Contact forces on a line: energy bounds for AABBC with masses 2 : 2 : 1

Particles on a continuous line, at zero total momentum, have H = Σpᵢ²/2mᵢ − Σgᵢⱼ δ(xᵢ − xⱼ), with ħ = 1, masses m_A = 2, m_B = 2 and m_C = 1, and couplings g_AA = 1, g_AB = 4, g_AC = 2, g_BB = 1 and g_BC = 0. Like particles are bosons. Bound the bottom E of the spectrum of AABBC, and test its stability.

Bounds given as decimals are rounded outwards (lower ones down, upper ones up), and decimal values of ε down. Percentages come from the printed numbers.

Pairs. If the kinetic energy is shared out as Σaᵢⱼpᵢⱼ², with pᵢⱼ conjugate to xᵢ − xⱼ, each attractive pair contributes at least −g²/4a. With μ the reduced mass, the naive a = 1/(8μ) drops the pairs' overall motion, and Hall and Post's a = (mᵢ + mⱼ)/(2μΣm) does not. Their optimized version also mixes spectators' momenta into each pᵢⱼ (particles are numbered alphabetically). Percentages are gaps to the best upper bound, relative to its size.
The attractive pairs AA, AB, AC and BB get a = (1/8, 1/8, 3/16, 1/8) and E ≥ −2 + 4 × (−32) + 2 × (−16/3) − 2 = −428/3 (172%), or a = (2/9, 2/9, 1/4, 2/9) and E ≥ −9/8 + 4 × (−18) + 2 × (−4) − 9/8 = −329/4 (57%). With p₁₂ = (p₁ − p₂)/2, p₁₃ = (p₁ − p₃)/2 − (13/220)p₂ + (7/110)p₄ + (1/22)p₅, p₁₅ = (p₁ − p₅)/2 + (173/469)p₂ + (369/938)(p₃ + p₄) and p₃₄ = (p₃ − p₄)/2, the shares can be a = (0.084149, 0.32337, 0.33519, 0.089074), rounded down, and E ≥ −61.23 (17%).

Orderings. Cut space into the orderings of the particles, and split each contact's g into shares y and y′ for the two orderings that meet there. In one ordering, give the particles numbers u that step up by y from left to right. Completing the squares |∂ᵢΨ + 2mᵢuᵢΨ|², with Σmu shifted to 0, absorbs those shares and leaves the energy ε = −2[Σmu² − (Σmu)²/Σm], so E ≥ min ε. One choice is y = g/2. Another is Barta's, 2mᵢuᵢ = −∂ᵢ ln ψ for ψ = exp(−Σκᵢⱼ|xᵢ − xⱼ|) with κ = μg, and then ε is ψ's local energy. Mirror images are counted together.
Here κ = 1 (AA), 4 (AB), 4/3 (AC), 1 (BB) and 0 (BC).
ordering | ε for y = g/2 | 2mu from ψ | its ε
AABBC | −30 | −31/3, −25/3, 7, 9, 8/3 | −721/9
AABCB | −23 | −31/3, −25/3, 7, 8/3, 9 | −721/9
AACBB | −94/9 | −31/3, −25/3, 8/3, 7, 9 | −721/9
ABABC | −96 | −31/3, −1, −1/3, 9, 8/3 | −457/9
ABACB | −68 | −31/3, −1, −1/3, 8/3, 9 | −457/9
ABBAC | −538/9 | −31/3, −1, 1, 23/3, 8/3 | −409/9
ABBCA | −238/9 | −31/3, −1, 1, 0, 31/3 | −485/9
ABCAB | −472/9 | −31/3, −1, 0, 7/3, 9 | −437/9
ABCBA | −32 | −31/3, −1, 0, 1, 31/3 | −485/9
ACABB | −499/9 | −31/3, 0, −17/3, 7, 9 | −605/9
ACBAB | −556/9 | −31/3, 0, −1, 7/3, 9 | −437/9
BAABC | −50 | −9, −7/3, −1/3, 9, 8/3 | −409/9
BAACB | −30 | −9, −7/3, −1/3, 8/3, 9 | −409/9
BABAC | −976/9 | −9, −7/3, 1, 23/3, 8/3 | −361/9
BACAB | −80 | −9, −7/3, 0, 7/3, 9 | −389/9
BBAAC | −334/9 | −9, −7, 17/3, 23/3, 8/3 | −529/9
Halving is limited by BABAC, where u = (0, 2, 4, 6, 7) and E ≥ −2[161 − 31²/9] = −976/9 (107%). Barta's choice is limited by AABBC, and gives E ≥ −721/9 (53%).

Best shares. Maximizing min ε, with y + y′ ≥ g at each contact, is a convex problem, whose solution is rounded here. The last column compares its multipliers with the orderings' probabilities in the best one-term trial state, each rounded so that they add up to 1.
ordering | y | ε | probability
AABBC | 0.5, 2.991, 0.5, −0.668 | −52.89 | 0.102 / 0.082
AABCB | 0.5, 3.013, −0.201, 0.668 | −52.91 | 0.033 / 0.027
AACBB | 0.5, 2.795, 0.201, 0.5 | −52.88 | 0.025 / 0.020
ABABC | 1.887, 1.009, 1.908, −0.784 | −52.88 | 0.118 / 0.116
ABACB | 1.874, 0.987, 1.16, 0.784 | −52.89 | 0.038 / 0.038
ABBAC | 2.209, 0.5, 2.092, −0.496 | −52.87 | 0.116 / 0.127
ABBCA | 2.4, 0.5, −0.28, 2.496 | −52.89 | 0.038 / 0.039
ABCAB | 2.071, 0.357, 0.84, 1.724 | −52.87 | 0.036 / 0.038
ABCBA | 2.276, 0.28, 0.28, 2.276 | −52.90 | 0.017 / 0.018
ACABB | 2.053, −0.795, 2.622, 0.5 | −52.89 | 0.037 / 0.031
ACBAB | 2.322, −0.357, 1.378, 1.6 | −52.91 | 0.042 / 0.042
BAABC | 2.113, 0.5, 2.262, −0.827 | −52.89 | 0.118 / 0.124
BAACB | 2.126, 0.5, 1.424, 0.827 | −52.89 | 0.038 / 0.041
BABAC | 1.791, 1.125, 1.738, −0.322 | −52.91 | 0.119 / 0.135
BACAB | 1.929, 0.576, 0.576, 1.929 | −52.86 | 0.018 / 0.021
BBAAC | 0.5, 2.875, 0.5, −0.053 | −52.88 | 0.105 / 0.101
So E ≥ −52.91, and with six decimals in y, E ≥ −52.89 (0.78%, 0.1 s).

Upper bounds. The state exp(−Σ c × gap between neighbours) is continuous if each rate c depends only on the two groups that the gap separates, and an ordering then has weight Π1/c, as does its mirror image.
Barta's ψ has c = 31/3 (A|ABBC), 9 (B|AABC), 8/3 (C|AABB), 56/3 (AA|BBC), 34/3 (AB|ABC), 31/3 (AC|ABB), 16 (BB|AAC) and 35/3 (BC|AAB), and the weighted mean of its ε gives E ≤ −51.82. Rates (10, 9.4, 3.1, 17, 12, 11, 16, 12) give −52.24, and a sum of six such terms gives −52.48 (8.5 s).

Result. The same method bounds the fragments, whose energies are the break-up thresholds. For the whole cluster, −52.89 ≤ E ≤ −52.48. The thresholds obey E(AABB) ≥ −47.46, E(AABC) ≥ −24.57, E(ABBC) ≥ −21.34 and E(ABB) + E(AC) ≥ −21.02, and the rest are no lower than the last, so AABBC is stable by at least 5.0.